Local energies for the quantum Blume–Capel model on an open chain of three sites

The bonds ⟨ij⟩ are 1–2, 2–3. For spins 1, H = Σ J SᵢᶻSⱼᶻ + Σ D (Sᵢᶻ)² − Σ h Sᵢˣ. Enclose the lowest eigenvalue E₀ for
  (a) J = −1; D = 1 on site 2 and 2 elsewhere; h = 2
  (b) J = −1; D = 1 on site 2 and 3 elsewhere; h = 4 on site 2 and 2 elsewhere

Bounds are rounded outwards (lower ones down, upper ones up). Percentages come from the rounded numbers as printed.

(a) To avoid roots, write each coefficient as ψ times √2 for every site with Sᶻ = 0. No off-diagonal element is positive, so by Perron–Frobenius some ground state is nonnegative and has every symmetry. Up to the site permutation (1 3), and flipping all spins, the amplitudes (with their weights) are ψ₁ on ↑↑↑ (2), ψ₂ on ↑↑0 (8), ψ₃ on ↑↑↓ (4), ψ₄ on ↑0↑ (4), ψ₅ on ↑00 (16), ψ₆ on ↑0↓ (4), ψ₇ on ↑↓↑ (2), ψ₈ on ↑↓0 (8), ψ₉ on 0↑0 (8), ψ₁₀ on 000 (8). The weight w counts the configurations that share an amplitude, times 2 for each site with Sᶻ = 0. H is symmetric for the squared norm Σ wψ², and ⟨H⟩ = Σ wψ(Hψ)/Σ wψ². On the amplitudes, H acts as
  (Hψ)₁ = 3ψ₁ − 4ψ₂ − 2ψ₄
  (Hψ)₂ = −ψ₁ + 2ψ₂ − ψ₃ − 2ψ₅ − 2ψ₉
  (Hψ)₃ = −2ψ₂ + 5ψ₃ − 2ψ₆ − 2ψ₈
  (Hψ)₄ = −ψ₁ + 4ψ₄ − 4ψ₅ − ψ₇
  (Hψ)₅ = −ψ₂ − ψ₄ + 2ψ₅ − ψ₆ − ψ₈ − 2ψ₁₀
  (Hψ)₆ = −2ψ₃ − 4ψ₅ + 4ψ₆
  (Hψ)₇ = −2ψ₄ + 7ψ₇ − 4ψ₈
  (Hψ)₈ = −ψ₃ − 2ψ₅ − ψ₇ + 4ψ₈ − 2ψ₉
  (Hψ)₉ = −2ψ₂ − 2ψ₈ + ψ₉ − 2ψ₁₀
  (Hψ)₁₀ = −4ψ₅ − 2ψ₉
The row sums are −3, −4, −1, −2, −4, −2, 1, −2, −5, −6, so E₀ ≥ −6 (Gershgorin).

For any positive ψ, the lowest level is a weighted average of the entry-by-entry ratios Hψ/ψ, as the overlap of ψ with that nonnegative ground state shows. So the least ratio is a lower bound (Barta), while ⟨H⟩ is an upper bound. ψ = (3, 4, 3, 3, 4, 3, 2, 3, 5, 6) gives Hψ = (−13, −16, −5, −9, −17, −10, −4, −11, −21, −26), with ratios of about −4.33, −4, −1.67, −3, −4.25, −3.33, −2, −3.67, −4.2, −4.33. The least gives E₀ ≥ −13/3 ≥ −4.3334, and ⟨H⟩ = (−78 − 512 − 60 − 108 − 1088 − 120 − 16 − 264 − 840 − 1248)/(18 + 128 + 36 + 36 + 256 + 36 + 8 + 72 + 200 + 288) = −197/49 ≤ −4.0204.

ψ = (39, 51, 27, 34, 54, 34, 20, 36, 68, 86) gives Hψ = (−155, −208, −107, −139, −219, −134, −72, −147, −278, −352), with ratios of about −3.97, −4.08, −3.96, −4.09, −4.06, −3.94, −3.6, −4.08, −4.09, −4.09. The least gives E₀ ≥ −176/43 ≥ −4.0931, and ⟨H⟩ = (−12090 − 84864 − 11556 − 18904 − 189216 − 18224 − 2880 − 42336 − 151232 − 242176)/(3042 + 20808 + 2916 + 4624 + 46656 + 4624 + 800 + 10368 + 36992 + 59168) ≤ −4.0709.

Hence −4.0931 ≤ E₀ ≤ −4.0709, a gap of 0.55% of the trial energy's depth below the best unsymmetrized configuration (at 0). Numerically (uncertified) E₀ ≈ −4.0713, so the lower bound has 98% of the slack.

(b) Now
  (Hψ)₁ = 5ψ₁ − 4ψ₂ − 4ψ₄
  (Hψ)₂ = −ψ₁ + 3ψ₂ − ψ₃ − 4ψ₅ − 2ψ₉
  (Hψ)₃ = −2ψ₂ + 7ψ₃ − 4ψ₆ − 2ψ₈
  (Hψ)₄ = −2ψ₁ + 6ψ₄ − 4ψ₅ − 2ψ₇
  (Hψ)₅ = −2ψ₂ − ψ₄ + 3ψ₅ − ψ₆ − 2ψ₈ − 2ψ₁₀
  (Hψ)₆ = −4ψ₃ − 4ψ₅ + 6ψ₆
  (Hψ)₇ = −4ψ₄ + 9ψ₇ − 4ψ₈
  (Hψ)₈ = −ψ₃ − 4ψ₅ − ψ₇ + 5ψ₈ − 2ψ₉
  (Hψ)₉ = −2ψ₂ − 2ψ₈ + ψ₉ − 4ψ₁₀
  (Hψ)₁₀ = −4ψ₅ − 4ψ₉
The row sums are −3, −5, −1, −2, −5, −2, 1, −3, −7, −8, so E₀ ≥ −8.

ψ = (2, 3, 2, 2, 3, 2, 2, 3, 5, 6) gives Hψ = (−10, −17, −6, −8, −19, −8, −2, −11, −31, −32), with ratios of about −5, −5.67, −3, −4, −6.33, −4, −1, −3.67, −6.2, −5.33. The least gives E₀ ≥ −19/3 ≥ −6.3334, and ⟨H⟩ = (−40 − 408 − 48 − 64 − 912 − 64 − 8 − 264 − 1240 − 1536)/(8 + 72 + 16 + 16 + 144 + 16 + 8 + 72 + 200 + 288) = −191/35 ≤ −5.4571.

ψ = (6, 10, 5, 6, 10, 6, 4, 8, 17, 19) gives Hψ = (−34, −55, −25, −24, −56, −24, −20, −43, −95, −108), with ratios of about −5.67, −5.5, −5, −4, −5.6, −4, −5, −5.375, −5.59, −5.68. The least gives E₀ ≥ −108/19 ≥ −5.6843, and ⟨H⟩ = (−408 − 4400 − 500 − 576 − 8960 − 576 − 160 − 2752 − 12920 − 16416)/(72 + 800 + 100 + 144 + 1600 + 144 + 32 + 512 + 2312 + 2888) ≤ −5.5402.

Hence −5.6843 ≤ E₀ ≤ −5.5402, a gap of 2.6% of the trial energy's depth below the best unsymmetrized configuration (at 0). Numerically E₀ ≈ −5.5520, so the lower bound has 92% of the slack.